Bounds on the magnetization curve of the spin-1/2 Heisenberg antiferromagnet on a six-coordinated trigonal net, J = (1, 1/3)

Spins 1/2 sit on an infinite six-coordinated trigonal net. Its 3D cell has three sites (A1 to A3), and A1(1,0,0) is A1 shifted by (1,0,0) cells. Each cell's nine bonds form two symmetry classes:
class 1, J₁ = 1: A1–A1(1,0,0), A2–A2(0,0,1), A3–A3(0,1,0) (making chains)
class 2, J₂ = 1/3: A1–A2, A1–A2(−1,0,1), A1–A3, A1–A3(−1,1,0), A2–A3, A2–A3(0,1,−1) (making sheets)
H = Σ J Sᵢ·Sⱼ − h Σ Sᶻᵢ counts each bond once, with ħ = 1. Bound the ground-state energy per site e at every h ≥ 0, and the field h* at which all spins become polarized.

Decimal bounds and ranges are rounded outwards (lower ends down, upper ends up). Gaps and the trial energy's size come from the rounded bounds.

Let c₁, c₂ be the mean of ⟨S·S⟩ over each class, and m that of ⟨Sᶻ⟩. Then e = c₁ + (2/3)c₂ − hm. A piece with total spin T has Tᶻ ≤ T, so any rising line under its levels, plotted against T, is an operator inequality in Tᶻ. Averaged over the piece's symmetry copies, it holds for these means in any state. S₁, S₂, … are a piece's spins as listed, and a sum of spins shares its letter with its quantum number.

The bond A1–A1(1,0,0) has levels −3/4, 1/4 at T = 0, 1, so c₁ ≥ max[−3/4, 2m − 3/4].
The bond A1–A2 likewise gives c₂ ≥ max[−3/4, 2m − 3/4].
(a) On the triangle {A1, A2, A3}, T = S₁+S₂+S₃ gives S₁·S₂ + S₁·S₃ + S₂·S₃ = (1/2)T(T+1) − 9/8. Its lowest level for each T is −3/4, 3/4 at T = 1/2, 3/2, and Tᶻ averages to 3m. So
  3c₂ ≥ max[−3/4, (9/2)m − 3/2].
(b) On the two-arm star {A1, A1(1,0,0), A1(−1,0,0)}, K = S₂+S₃ and T = S₁+K give S₁·K = (1/2)T(T+1) − (1/2)K(K+1) − 3/8. Its lowest level for each T is −1, 1/2 at T = 1/2, 3/2, and Tᶻ averages to 3m. So
  2c₁ ≥ max[−1, (9/2)m − 7/4].
(c) On the 5-site piece {A1, A1(1,0,0), A1(−1,0,0), A2, A3}, K = S₄+S₅, L = S₂+S₃+K and T = S₁+L give 2S₁·L + S₄·S₅ = T(T+1) − L(L+1) + (1/2)K(K+1) − 3/2. Its lowest level for each T is −11/4, −11/4, 9/4 at T = 1/2, 3/2, 5/2, and Tᶻ averages to 5m. So
  4c₁ + 5c₂ ≥ max[−11/4, 25m − 41/4].

Minimizing e under these, with c₁ ≤ 1/4, c₂ ≤ 1/4 and |m| ≤ 1/2, gives a broken line:
h | optimal c₁, c₂ | optimal m | e ≥
0 to 14/15 | −1/2, −3/20 | 1/8 | −3/5 − (1/8)h
14/15 to 3 | −49/124, −29/124 | 11/62 | −205/372 − (11/62)h
above 3 | 1/4, 1/4 | 1/2 | 5/12 − (1/2)h
As e is concave in h, and its slope is at least −1/2, only the corners need proof, each by a positive combination of the inequalities:
  h = 0: e = (7/15)c₁ + (2/15)(4c₁ + 5c₂) ≥ −7/30 − 11/30 = −3/5
  h = 14/15: e = (7/15)(c₁ − 2m) + (2/15)(4c₁ + 5c₂) ≥ −7/20 − 11/30 = −43/60
  h = 3: e = (c₁ − 2m) + (1/3)(2c₂ − 3m) ≥ −3/4 − 1/3 = −13/12

Trial states give upper bounds. In the cone state the spins have azimuth 0° at A1, 120° at A2, 240° at A3, advancing by 180°, 180° and 180° per cell along the axes, and one polar angle θ. So e ≤ −(1/3) sin²θ + (5/12) cos²θ − (1/2)h cos θ, which is least at cos θ = (1/3)h, up to 1.
State 1 has all spins up: c₁ = 1/4, c₂ = 1/4 and m = 1/2, so e ≤ 5/12 − (1/2)h.

The pieces are added one at a time below. Gaps are relative to 0.333, the size of the trial energy at h = 0. The last column is what the inequalities allow once e is at most the trial energy, before that is rounded.
h | e ≥ from bonds | with (a) | with (b) | with (c) | e ≤ | gap | m over its saturated value
0 | −1.250 | −0.917 | −0.667 | −0.600 | −0.333 (cone) | 80% | ≤ 0.50
0.5 | −1.250 | −0.917 | −0.730 | −0.663 | −0.354 (cone) | 93% | ≤ 0.59
1 | −1.250 | −0.917 | −0.792 | −0.729 | −0.416 (cone) | 94% | ≤ 0.67
1.5 | −1.250 | −0.917 | −0.855 | −0.818 | −0.520 (cone) | 89% | ≤ 0.75
2 | −1.250 | −0.917 | −0.917 | −0.906 | −0.666 (cone) | 72% | 0.06 to 0.84
2.5 | −1.250 | −1.000 | −1.000 | −0.995 | −0.854 (cone) | 42% | 0.20 to 0.92

Above h = 3 the lower bound equals the polarized state's energy, so h* ≤ 3. The cone is lower than that state up to h = 3. So h* = 3 exactly.